Torsional levels of cyanoacetic acid

Let φ be the O(terminal)–C–C–C dihedral angle of cyanoacetic acid (SMILES N#CCC(=O)O), with the dihedral O–C–O–H near 0°. In cm⁻¹, on 2π-periodic functions,

H = −(d/dφ)F(d/dφ) + V, F = 0.891 − 0.01 cos φ + 0.106 cos 2φ,
V = 153 + 34 cos φ − 91 cos 2φ − 94 cos 3φ − 6 cos 4φ + 4 cos 5φ.

V was fitted to MP2/def2-TZVP energies along a relaxed scan (rms error 3 cm⁻¹), and F to the inverse reduced moment of inertia; the rounded numbers define H. Let E₀ < E₁ < … be the levels whose states are even in φ. Bound the ground level E₀ and the spacings above it, and find what they prove about the shape of cyanoacetic acid. All claims are about this model, not about experiment.

Bounds, including derived ones, the tabulated min U and any figure marked "at least", are rounded outwards (lower ones down, upper ones up). Percentages come from the printed numbers.

Between 0° and 180°, V peaks at 66° (321.2) and 180° (112.0). The well at 0° has V = 0.000 and V″ = 1172.00, so its harmonic quantum is √(2·0.987000·1172.00) = 48.099 and its harmonic ground level 24.050. The well at 134° has V = 71.258 and V″ = 477.707, so its harmonic quantum is √(2·0.894548·477.707) = 29.235 and its harmonic ground level 85.876.

For any S(φ), Barta's inequality with exp S gives E₀ ≥ min U, where U = V − (FS′)′ − FS′². A cosine series S makes U a polynomial in cos φ, whose minimum is checked by Sturm's theorem.

S = 10.5 cos φ gives U ≈ 106.8 + 43.1 cos φ − 47.8 cos 2φ − 92.6 cos 3φ − 3.1 cos 4φ + 4.0 cos 5φ, with the minima 10.4 at 0° and 10.6 at 127°.

S = 14.2 cos φ + 2.37 cos 2φ gives a U with the minima 23.297 at 8° and 23.507 at 120°.

S = 14.44747 cos φ + 3.565486 cos 2φ − 0.548402 cos 3φ gives a U with the minima 23.464737 at 0°, 23.464738 at 14° and 23.464754 at 85°.

cosines in S | best min U found | distance to the upper bound 23.465115, relative to the zero-point energy 23.5 | time
1 | 10.3 | 56% | 100 ms
2 | 23.29 | 0.75% | 100 ms
3 | 23.46473 | 0.0016% | 300 ms

Excited levels need another argument. Keep cos mφ for m ≤ M. Within the omitted waves H ≥ 0.784m², and only the first 5 of them couple back, so a finite matrix bounds every level from below. That floor passes E₁ only from m ≈ √(84.88/0.784) = 10.4. The upper ends are Ritz values, and the results after this table use M = 24.

M | E₀ | E₁ | time
4 | [−25, 46] | [2, 92] | 5 ms
8 | [13, 26] | [45, 86] | 9 ms
12 | [23.33, 23.54] | [84.8757, 84.8849] | 10 ms
16 | [23.4643, 23.4660] | [84.883088, 84.883160] | 10 ms
20 | [23.465112, 23.465118] | [84.883127, 84.883128] | 20 ms
24 | [23.465114, 23.465115] | [84.883127, 84.883128] | 20 ms

In this table Barta's bound with 3 cosines is passed at M = 20. The lowest harmonic level, 24.050, is too high by at least 0.58.

With E₁ in [84.883127, 84.883128], the spacing E₁ − E₀ is 61.418 to 61.419. The same truncation works in the other sector, where the bounds are subtracted before rounding. Among sin mφ, the lowest level is 46.126 to 46.127 above E₀. E₀ is about 88.5 below the lowest peak, at 180°.

Which levels belong to the well at 134°? A Ritz vector's residual, over the certified distance to the neighbouring levels, bounds the error in any probability (Davis–Kahan), here by 3×10⁻⁵. The weights from 66° to 180°, with its symmetric images, are:

level | energy | weight
E₀ | [23.465114, 23.465115] | ≤ 0.001
E₁ | [84.883127, 84.883128] | ≥ 0.999

So E₁ is the first of these levels to lie mostly in that range, and it is below the well's rim, 321.2. That conformer of cyanoacetic acid is 61.418 to 61.419 cm⁻¹ above the ground level. Against the well at 0°, the minima alone would say 71.26, and the harmonic levels 61.83.

Gaps and ratios use the printed bounds unless stated. Intermediate decimals and uncertified values are each rounded from full precision, but the harmonic levels and the differences between wells use the printed ones.